Forces and potentials from energy bounds for ¹Σ⁺, ³Σ⁺ and ³Π in NLi⁸⁺ at R = 0.4 bohr

Two electrons move in the continuum around fixed nuclei: N and Li are a distance R apart, where R = 0.4. In atomic units Ĥ = h₁ + h₂ + 1/r₁₂, with h = −∇²/2 − 7/r_N − 3/r_Li. Energies omit the nuclear repulsion, 21/0.4 = 52.5. The point group is C∞v, of whose rotations about the z axis only multiples of 45° are used to sort the states. In each of the sectors ¹Σ⁺ (totally symmetric), ³Σ⁺ and ³Π (transforming like x), the levels are E₀ ≤ E₁ ≤ …, with each multiplet counted once. What does an enclosure of E₀ prove about the exact state?

Bounds are rounded outwards (lower ones and ρ down, upper ones up), and the factor 2λ + 2c − s is rounded up. Relative widths come from the printed numbers.

Certified lower bounds on the levels of h include −32.260 (1σ), −14.991 (2σ), −11.005 (1π), −9.737 (3σ), −6.087 (4σ), −5.642 (2π) and −5.110 (3π). Their sums bound the levels of Ĥ, as the repulsion is positive. Bazley's projection, 1/r₁₂ ≥ (Q r₁₂ Q)⁻¹ with Q spanned by the pairs of 29 orbitals, restores part of it:

sector | some low configurations without repulsion | Bazley's E₀ ≥ | Bazley's E₁ ≥
¹Σ⁺ | (1σ)² −64.520, 1σ 2σ −47.251, 1σ 3σ −41.997 | −60.590 | −44.737
³Σ⁺ | 1σ 2σ −47.251, 1σ 3σ −41.997, 1σ 4σ −38.347 | −45.288 | −40.530
³Π | 1σ 1π −43.265, 1σ 2π −37.902, 1σ 3π −37.370 | −41.492 | −36.868

A normalized ψ of K correlated Gaussians has λ = ⟨Ĥ⟩ and r = (Ĥ − λ)ψ. Even with half its kinetic energy, h is certified to stay above −58. So with T the electrons' kinetic energy and any s > 0, Ĥ + c ≥ (T + s)/2 for c = 116 + s/2. Given ρ ≤ E₁ and μ ≥ ⟨r|(Ĥ + c)⁻¹|r⟩, the weighted Temple inequality bounds λ − E₀ by ε = μ(ρ + c)/(ρ − λ). Where Bazley's bound on E₀ is closer, ε is the distance to that. The part χ of ψ orthogonal to the exact state lies above ρ and has ⟨χ|Ĥ − E₀|χ⟩ ≤ ε, so ‖χ‖² ≤ b = ε/(ρ − λ) and ⟨χ|T|χ⟩ ≤ τ = 2ε + (2λ + 2c − s)b. By hydrogen's inequality ⟨χ|1/r|χ⟩ ≤ ‖χ‖‖∇χ‖, its 1/r₁₂ is at most √(bτ), and its Σ1/r over both electrons twice that. For an operator A ≥ 0, √⟨A⟩ obeys the triangle inequality, so the exact mean lies between the two values (√⟨ψ|A|ψ⟩ ± √⟨χ|A|χ⟩)², once the larger is divided by 1 − b. Each step is rounded outwards, with μ covering the rounding of λ, and each ± has one more unit in its last digit for the rounding of the root before it.

¹Σ⁺ has ρ = −44.74, s = 20 and c = 126. Some smaller bases give:

K | λ | μ | ε | b | τ | √(T in ψ) ± √τ | exact T
32 | −60.3208 | 0.00414 | 0.0216 | 0.00139 | 0.198 | 6.698 ± 0.446 | [39, 52]
64 | −60.32229 | 0.000323 | 0.00169 | 0.000109 | 0.0156 | 6.698 ± 0.126 | [43.1, 46.6]
128 | −60.322394 | 2.09×10⁻⁵ | 0.000109 | 7.00×10⁻⁶ | 0.000998 | 6.6977 ± 0.0317 | [44.43, 45.29]

At K = 256 (42 s), λ = −60.3224003 and μ = 3.53×10⁻⁶. Rounding up, ε = 0.0000185, b = 0.0000185/15.5824003 = 1.19×10⁻⁶, τ = 2·0.0000185 + 111.36·1.19×10⁻⁶ = 0.000170 and √(bτ) = 1.43×10⁻⁵.

A | mean in ψ | its root ± √(bound in χ) | exact mean | relative width
T | 44.85889 | 6.6977 ± 0.0132 | [44.68, 45.04] | 0.80%
1/r₁₂ | 4.045123 | 2.01125 ± 0.00380 | [4.029, 4.061] | 0.79%
Σ1/r_N | 13.224357 | 3.63653 ± 0.00536 | [13.185, 13.264] | 0.60%
Σ1/r_Li | 5.551971 | 2.35626 ± 0.00536 | [5.526, 5.578] | 0.94%

³Σ⁺ has ρ = −40.53, s = 20 and c = 126. Some smaller bases give:

K | λ | μ | ε | b | τ | √(T in ψ) ± √τ | exact T
32 | −45.260 | 0.0141 | 0.028 | 0.00592 | 0.894 | 6.195 ± 0.947 | [27, 52]
64 | −45.2649 | 0.00160 | 0.0231 | 0.00488 | 0.737 | 6.195 ± 0.860 | [28, 51]
128 | −45.26548 | 0.000117 | 0.00212 | 0.000448 | 0.0677 | 6.195 ± 0.262 | [35.2, 41.8]

At K = 256 (33 s), λ = −45.265518 and μ = 2.09×10⁻⁵. Rounding up, ε = 0.000378, b = 0.000378/4.735518 = 7.99×10⁻⁵, τ = 2·0.000378 + 141.47·7.99×10⁻⁵ = 0.0121 and √(bτ) = 0.000984.

A | mean in ψ | its root ± √(bound in χ) | exact mean | relative width
T | 38.3770 | 6.195 ± 0.111 | [37.0, 39.8] | 7.3%
1/r₁₂ | 1.94565 | 1.3949 ± 0.0315 | [1.85, 2.04] | 9.8%
Σ1/r_N | 9.44906 | 3.0739 ± 0.0445 | [9.17, 9.73] | 5.9%
Σ1/r_Li | 6.48159 | 2.5459 ± 0.0445 | [6.25, 6.72] | 7.3%

³Π has ρ = −36.87, s = 50 and c = 141 (its Gaussians also reach ³Φ, which Bazley's bound puts above −36.460). Some smaller bases give:

K | λ | μ | ε | b | τ | √(T in ψ) ± √τ | exact T
32 | −41.4684 | 0.00383 | 0.0236 | 0.00514 | 0.814 | 5.660 ± 0.904 | [22, 44]
64 | −41.4700 | 0.000590 | 0.0134 | 0.00292 | 0.463 | 5.660 ± 0.682 | [24, 41]
128 | −41.47021 | 0.000147 | 0.00333 | 0.000724 | 0.115 | 5.660 ± 0.341 | [28.2, 36.1]

At K = 256 (49 s), λ = −41.470266 and μ = 3.39×10⁻⁵. Rounding up, ε = 0.000768, b = 0.000768/4.600266 = 0.000167, τ = 2·0.000768 + 149.06·0.000167 = 0.0265 and √(bτ) = 0.00211.

A | mean in ψ | its root ± √(bound in χ) | exact mean | relative width
T | 32.0374 | 5.660 ± 0.164 | [30.2, 34.0] | 12%
1/r₁₂ | 1.73858 | 1.3186 ± 0.0461 | [1.61, 1.87] | 15%
Σ1/r_N | 8.82740 | 2.9711 ± 0.0651 | [8.44, 9.23] | 8.9%
Σ1/r_Li | 4.48480 | 2.1177 ± 0.0651 | [4.21, 4.77] | 12%

The total energy E is E₀ ∈ [λ − ε, λ] plus the centres' own 52.5. The virial theorem gives the force on a uniform stretch, −R dE/dR = E + ⟨T⟩:

state | E | E + ⟨T⟩ | dE/dR | the frame tends to
¹Σ⁺ | [−7.8225, −7.8224] | [36.8575, 37.2176] | [−93.05, −92.14] | expand
³Σ⁺ | [7.2341, 7.2345] | [44.2341, 47.0345] | [−117.6, −110.5] | expand
³Π | [11.0289, 11.0298] | [41.2289, 45.0298] | [−112.6, −103.0] | expand

The exact means are ordered (with overlapping ones in braces) as follows.
T: ³Π < ³Σ⁺ < ¹Σ⁺
1/r₁₂: {³Π, ³Σ⁺} < ¹Σ⁺
Σ1/r_N: {³Π, ³Σ⁺} < ¹Σ⁺
Σ1/r_Li: ³Π < ¹Σ⁺ < ³Σ⁺